Ground state of a quantum tree with eight Dirichlet ends

The wires are AC, DG, EH, GJ, AO, DO, EO, KO of length 2; CE, CF, IK, GO, IO of length 3; AB, CD, HI, HO, KO of length 6. On each, the Hamiltonian is −d²/dx². At an end marked O, ψ = 0. At the vertices A to K, ψ is continuous and its outgoing slopes add up to zero. Bound the lowest level λ₁.

Bounds are rounded outwards (lower ones down, upper ones up), and the tabulated energies are rounded up. Gaps come from the printed bounds.

The total length is 61, and cutting AB, CF or GJ would isolate a part from O, so rearrangement onto an interval with one free end gives λ₁ ≥ π²/14884 ≥ 0.000663.

The torsion function w solves −w″ = 1. Its vertex values, named after the vertices, obey Σ(own − neighbour's)/ℓ = Σℓ/2, summed over a vertex's wires, of lengths ℓ:

7A − B − 3C = 30
−A + B = 18
−3A + 8C − D − 2E − 2F = 42
−C + 7D − 3G = 30
−2C + 8E − 3H = 21
−2C + 2F = 9
−3D + 8G − 3J = 21
−3E + 5H − I = 42
−H + 5I − 2K = 36
−G + J = 2
−2I + 6K = 33

So (A, B, C, D, E, F, G, H, I, J, K) = (7011, 12771, 8902, 4555, 5752, 10342, 4461, 7164, 5124, 5101, 3468)/320.

wire | ℓ | w, with x from the first end | maximum | ∫w | ∫w²
AB | 6 | 7011/320 + 6x − x²/2 | 39.91 at B | 203.5 | 7071.9
AC | 2 | 7011/320 + 2531x/640 − x²/2 | 27.82 at C | 50.4 | 1275.7
CD | 6 | 4451/160 + 471x/640 − x²/2 | 28.09 at x = 471/640 | 144.2 | 3566.7
CE | 3 | 4451/160 − 57x/32 − x²/2 | 27.82 at C | 70.9 | 1702.1
CF | 3 | 4451/160 + 3x − x²/2 | 32.32 at F | 92.5 | 2854.8
DG | 2 | 911/64 + 273x/320 − x²/2 | 14.60 at x = 273/320 | 28.8 | 416.0
EH | 2 | 719/40 + 513x/160 − x²/2 | 22.39 at H | 41.0 | 845.0
GJ | 2 | 4461/320 + 2x − x²/2 | 15.94 at J | 30.5 | 467.3
HI | 6 | 1791/80 + 31x/16 − x²/2 | 24.26 at x = 31/16 | 666/5 | 2988.2
IK | 3 | 1281/80 − 9x/40 − x²/2 | 16.01 at I | 1701/40 | 609.8
AO | 2 | 7011/320 − 6371x/640 − x²/2 | 21.91 at A | 22.6 | 334.9
DO | 2 | 911/64 − 783x/128 − x²/2 | 14.23 at D | 14.9 | 144.8
EO | 2 | 719/40 − 639x/80 − x²/2 | 719/40 at E | 18.6 | 227.7
GO | 3 | 4461/320 − 1007x/320 − x²/2 | 13.94 at G | 23.2 | 227.7
HO | 6 | 1791/80 − 117x/160 − x²/2 | 22.39 at H | 85.2 | 1470.2
IO | 3 | 1281/80 − 307x/80 − x²/2 | 16.01 at I | 26.3 | 294.5
KO | 2 | 867/80 − 707x/160 − x²/2 | 10.84 at K | 11.5 | 85.8
KO | 6 | 867/80 + 191x/160 − x²/2 | 11.55 at x = 191/160 | 50.5 | 494.8

For a positive function, the least value of −w″/w is a lower bound (Barta), so λ₁ ≥ 1/max w ≥ 0.02505. As a trial state, w gives λ₁ ≤ ∫w/∫w² ≈ 1090.3/25078, at most 0.04348.

Grounding one more vertex (ψ = 0 there) gives a lowest level of at most λ₂. The new torsion function peaks at 22.35 for A, 27.90 for B, 26 for C, 38.06 for D, 35.74 for E, 34.19 for F, 39.10 for G, 1659/44 for H, 39.49 for I, 39.49 for J and 39.79 for K. With A grounded it has B = 18, C = 254993/16927, D = 199427/16927, E = 233627/16927, F = 662329/33854, G = 211062/16927, H = 334521/16927, I = 260790/16927, J = 244916/16927, K = 360057/33854 and peaks on HI, so Barta gives λ₂ ≥ 0.0447.

With more digits, the energy of w is 1090.28/25077.7 ≈ 0.043476, and its variance is 61/25077.7 − 0.043476² ≈ 0.0005423. Temple's bound is 0.043476 − 0.0005423/(0.0447 − 0.043476), which leaves nothing. Each further step solves −v″ = w and replaces w by v. The table gives its energy and variance, and Temple's bound both with λ₂ ≥ 0.0447 and with λ₂ ≥ 0.0636, which an exact count of levels proves.

step | upper | variance | lower, with 0.0447 | with 0.0636 | smaller gap/upper | time so far
1 | 0.04348 | 0.0005423 | no bound | 0.01652 | 62% | 1 ms
2 | 0.038814 | 5.976×10⁻⁵ | 0.02866 | 0.03640 | 6.2% | 5 ms
3 | 0.037489 | 1.80×10⁻⁵ | 0.03499 | 0.03679 | 1.9% | 7 ms
4 | 0.0370531 | 5.914×10⁻⁶ | 0.03627 | 0.03683 | 0.60% | 9 ms

With the bound on λ₂ at 1.72 times the last energy, this converges slowly. On a wire of length ℓ, a solution of energy k² is fixed by its end values, which allows an exact count. The number of levels below k² is Σ⌊kℓ/π⌋ plus the number of negative Gaussian pivots of the vertex matrix with diagonal Σ cot kℓ and off-diagonals −1/sin kℓ.

Here every kℓ is below π, so only the pivots count.

k | pivots, A to K | count
0.1919 | 5.40, 0.224, 3.37, 5.04, 5.42, 0.258, 4.51, 0.781, 1.99, 0.206, 0.306 | 0
0.192 | 5.39, 0.223, 3.36, 5.04, 5.42, 0.254, 4.49, 0.752, 1.93, 0.123, −2.19 | 1

The count alone gives 0.036825 ≤ λ₁ ≤ 0.036864. The iteration's best lower bound is sharper, so in all 0.03683 ≤ λ₁ ≤ 0.036864.